The saturation field of the spin-1 Heisenberg trimerized chain with single-ion anisotropy and biquadratic exchange

Each cell n ∈ ℤ has spins aₙ, bₙ and cₙ of length 1 (ħ = 1), and

H = H₀ − h Sᶻ_total, with H₀ = Σₙ [aₙ·bₙ + bₙ·cₙ − 2 cₙ·aₙ₊₁ + (aᶻₙ)² + (bᶻₙ)² + (cᶻₙ)² − (aₙ·bₙ)² − (bₙ·cₙ)²].

Bracket h_sat, the least h at which the polarized state is a ground state.

Bounds and percentage ranges are rounded outwards (lower ends down, upper ends up). Excesses come from the printed numbers.

The polarized state has ⟨H₀⟩ = 5 × 1 − 2 × 1 − 2 × 1 = 1 per cell. A magnon (one spin lowered by a step) of momentum k costs an eigenvalue of h + T, where the Hermitian matrix T has

T_aa = 0, T_bb = −3, T_cc = 0, T_ab = 1, T_ac = −2 e^(−ik), T_bc = 1.

With u = cos k, det(h + T) = h³ − 3h² − 6h − 4u + 12. This is (h − 1)(h − 4)(h + 2) at k = 0 and (h − 2)(h² − h − 8) at k = π. Over all k, the largest root in h occurs at k = 0. Below it a magnon lowers the energy, so h_sat ≥ h₁ = 4, where det(h + T) = −4(u − 1).

N magnons that change H₀ by E prove h_sat ≥ −E/N. A site named twice is lowered twice. On Bloch sums of the magnon pairs a₁a₁, a₁b₁, b₁b₁ and b₁c₁ with momentum π, H₀ changes by [[1, 2, −1, 0], [2, −3, 2, 0], [−1, 2, −6, 2], [0, 0, 2, −3]], with lowest level at most −7.9966, so h_sat ≥ 3.9983, not yet above h₁. Each row below limits the span from the first magnon to the last, in sites ordered a₁, b₁, c₁, a₂, …, which cramps the larger N.

N | greatest span | states | momentum | mean span | h_sat ≥ | above h₁?
2 | 48 | 147 | 0 | 0.7 | 4.4074 | yes
3 | 24 | 972 | 0 | 4.4 | 4.3061 | yes
4 | 12 | 1290 | 0 | 6.4 | 4.3930 | yes
5 | 8 | 1134 | 0 | 6.2 | 4.3054 | yes
6 | 6 | 648 | 0 | 5.8 | 4.0326 | yes

The two magnons favour b₁b₁ (46%), a₁b₁ (15%) and b₁c₁ (15%), with the rest spread over other configurations.

From above, H is the sum of the translates of

K = a₂·b₂ + b₁·c₁ − 2 c₁·a₂ + (aᶻ₂)² + (1/2) [(bᶻ₁)² + (bᶻ₂)²] + (cᶻ₁)² − (a₂·b₂)² − (b₁·c₁)² − h[aᶻ₂ + (1/2) (bᶻ₁ + bᶻ₂) + cᶻ₁],

whose polarized state lies below all its states with 1, 2, 3 and 4 magnons beyond h ≈ 4.000, 4.529, 4.444 and 4.413 respectively (no larger number needs more than the highest of these), so h_sat ≤ 4.529. Longer runs of sites, and added terms that cancel between translates, give these upper bounds:

best cluster tried of each length | equal shares | best terms added | excess over 4.4074 | time
b₁…b₂ | 4.529 | 4.529 | 2.8% | 0.08 s
a₁…b₂ | 5.967 | 4.469 | 1.4% | 0.2 s
b₁…a₃ | 6.757 | 4.450 | 0.97% | 1 s

So 4.4074 ≤ h_sat ≤ 4.450, which exceeds h₁ by 10.1 to 11.3%. The lower bound comes from the row with N = 2 and greatest span 48, and the upper from the row b₁…a₃, by separate certificates that are not printed.

With coupling g on (aₙ·bₙ)² + (bₙ·cₙ)², and 2, 3 and 4 magnons kept within spans of only 32, 16 and 10 sites, which can understate or hide their binding:

g | h₁ | reached at | from 2 to 4 magnons | best upper bound on b₁…a₃
−0.25 | 4 | k = 0 | not needed | 4.0001
−0.5 | 4 | k = 0 | not needed | 4.0001
−1.5 | 4 | k = 0 | 5.2546 (N = 2) | 5.2767
−2 | 4 | k = 0 | 6.1698 (N = 4) | 6.2073
−3 | 4 | k = 0 | 8.0804 (N = 4) | 8.1251